35 spin-polarized electrons in a three-dimensional parabolic dot

N = 35 spin-polarized electrons have H = Σ½(pᵢ² + rᵢ²) + ΣV(rᵢⱼ) on ℝ³, in oscillator units, with V = 10/r for each of 595 pair distances r. This is Hooke's atom with ω = 1/100 in atomic units. E is the ground-state energy.

Bounds are rounded outwards (lower ones down, upper ones up), and the constants in the tangent bound in the safe direction. Gaps come from the printed numbers.

Filling shells gives 1 × 1.5 + 3 × 2.5 + 6 × 3.5 + 10 × 4.5 + 15 × 5.5 = 157.5 for V = 0, of which 156 is internal. Keeping fractions x of the internal kinetic energy and y of the trap leaves 156√(xy).

Tangent: convexity in r² gives 1/r ≥ 3/(2 × 7.15) − r²/(2 × 7.15³). Over 595 pairs that uses 35 × 10/7.15³ ≤ 0.95753 of the trap, so E ≥ 1.5 + 156√0.04247 + 8925/7.15, at least 1281.90.

Pairs: give them 0.8 of the kinetic energy and 0.99 of the trap, as 1.6p²/35 + 0.99r²/70 + 10/r each. Its levels are certified to be at least 2.1674 in odd states. So E ≥ 1.5 + 156√(0.2 × 0.01) + 595 × 2.1674 ≥ 1298.07. Giving them everything, as Hall and Post do, yields 1298.89, which is better.

Onsager: centre a countercharge 35 on the centre of mass, ρ = 0, filling a ball of radius 7.1. Its potential is at least 52.5(1 − ρ²/151.23)/7.1, and its self-energy is 735/7.1. Spreading each electron in a ball of radius 7.1/∛35 costs at most 0.9∛35/7.1. As field energy is positive, ΣV + 0.977897 × ½Σρᵢ² ≥ 10 × (155.2817 − 14.5125) up to rounding, so E ≥ 1.5 + 156√0.022103 + 1407.6920, at least 1432.38.

From above, take the closed-shell determinant at internal frequency Ω. By relative quanta q, with 1/r in units of √(Ω/2π):
q | pairs | ⟨1/r⟩ | product
1 | 3045/16 | 4/3 | 253.750
3 | 455/2 | 1 | 227.500
5 | 2205/16 | 5/6 | 114.844
7 | 315/8 | 35/48 | 28.711
The sum is 624.805, so the energy is 1.5 + 78(Ω + 1/Ω) + 2492.611√Ω, and Ω = 0.16 gives E ≤ 1498.53.

Relative to the shift 1498.53 − 157.5, the gaps are 16% for the tangent, 15% for pairs and 4.9% for Onsager, so 1432.38 ≤ E ≤ 1498.53.

For other N:
N | free | tangent point | tangent bound | radius | Onsager | Ω | upper
17 | 61.5 | 5.65 | 376.94 | 5.65 | 406.60 | 0.2 | 435.03
34 | 152 | 7.05 | 1221.04 | 7.05 | 1362.56 | 0.16 | 1426.52
36 | 164 | 7.2 | 1344.61 | 7.2 | 1503.52 | 0.15 | 1572.59
70 | 399 | 8.95 | 4110.04 | 8.95 | 4699.83 | 0.12 | 4854.55